Ground state of 25 particles with the Riesz repulsion 1/r² in a 3D quartic trap

25 identical classical particles move in 3 dimensions, each with the energy U = ρ⁴/4 at distance ρ from the centre. Each of the 300 pairs adds v = 1/r², with r the straight-line distance. Enclose the lowest energy E₀ over all configurations.

Bounds, including the cost of any other n, are rounded outwards (lower ones down, upper ones up). Gaps come from the printed bounds.

The tangent in r² at r = 2.17 gives v ≥ 0.42472 − 0.045099r² (rounded outwards). As Σ_pairs r² ≤ 25 Σρ², each particle is left with U − 1.127475ρ² ≥ −1.2712, and E₀ ≥ 95.6.

The best of 600 numerical descents (point group O), with its particles grouped by ρ, and with distances and energies from the unrounded positions:
particles | ρ | nearest r | ΣU | Σv within
1 | 0 | 1.635 | 0 | 0
24 | 1.635 | 1.177 | 42.93 | 76.89
Pairs between rows add 8.97. The total, verified and rounded up, gives E₀ ≤ 128.79.

Let K(x, x′) = Σ_m K_m(ρ, ρ′) P_m(cos γ), with Legendre polynomials of the angle γ at the centre. If each K_m is a positive semidefinite form in a few functions of ρ, then Σ_ij K, with i = j included, is a sum of squares. Subtracting it and sharing the one-body terms among the pairs gives E₀ ≥ 300 min [v − 2K(x, x′) + W(x) + W(x′)] with W = [U − K(x, x)]/24. With functions adapted to the trial configuration above, a semidefinite program picks K at sampled positions, and the minimum is then bounded rigorously on small cells, and far out by the growth of U. Its dual, the relaxed optimum, is a pair distribution that no configuration need have. The table gives its (uncertified) particle count and mean ρ in zones cut midway between the rows above. Gaps are relative to 25a|v′(a)| = 35.9, with a = 1.18 the median nearest distance.
functions for m = 0, 1, … | relaxed optimum | lower bound | gap | seconds
3 1 1 1 | 0.58 at 0.64, 24.42 at 1.54 | 115.5 | 37% | 4.2
4 2 2 1 1 1 | 0.01 at 0.37, 24.99 at 1.57 | 125.42 | 9.4% | 4.8
5 3 3 2 2 1 1 | 1 at ≈0, 24 at 1.63 | 128.12 | 1.9% | 5.2
6 4 3 3 2 2 2 1 1 1 | 1 at 0.01, 24 at 1.64 | 128.48 | 0.86% | 13
6 5 4 4 3 3 3 2 2 1 1 1 1 | 1 at ≈0, 24 at 1.64 | 128.56 | 0.64% | 11

A harmonic costs nothing on a thin shell where its own sum vanishes. On the trial's largest row, the unrounded angles give Σ_ij P_m(cos γ) = 0, 0, 0, 0.15, 0, 0.63, 0, 56.96, 102.66, 18.56, 0, 11.04 for m = 1 to 12. Of the best kernel's gap of 0.23 (with shares from unrounded values), 16% is the trial's Σ_ij K, led by m = 4 (8%) and m = 6 (8%). Passing from sampled positions to whole cells loses 11%, and the rest is pairs above the minimum.

The number n of particles with ρ < 0.8125 is 1 in the trial and 1 in the best kernel's relaxed optimum. Once n is fixed, pairs with two, one or no particles there can have separate minima. For n = 1 a new kernel gives 24 × 0.434596 + 276 × 0.428008 ≥ 128.56. One more kernel is made for n = 0 and one for n = 2 to 25 together (34 s in all), and each n takes the best bound from any kernel, the earlier ones included:
n | E, at least
0 | 129.01
1 | 128.56
2 | 129.06
3 | 129.67
4 to 25 | 130.35
Every ground state thus has n = 1, and any other n costs at least 0.22 more. In all, 128.56 ≤ E₀ ≤ 128.79, a gap of 0.64% against the tangent's 92%.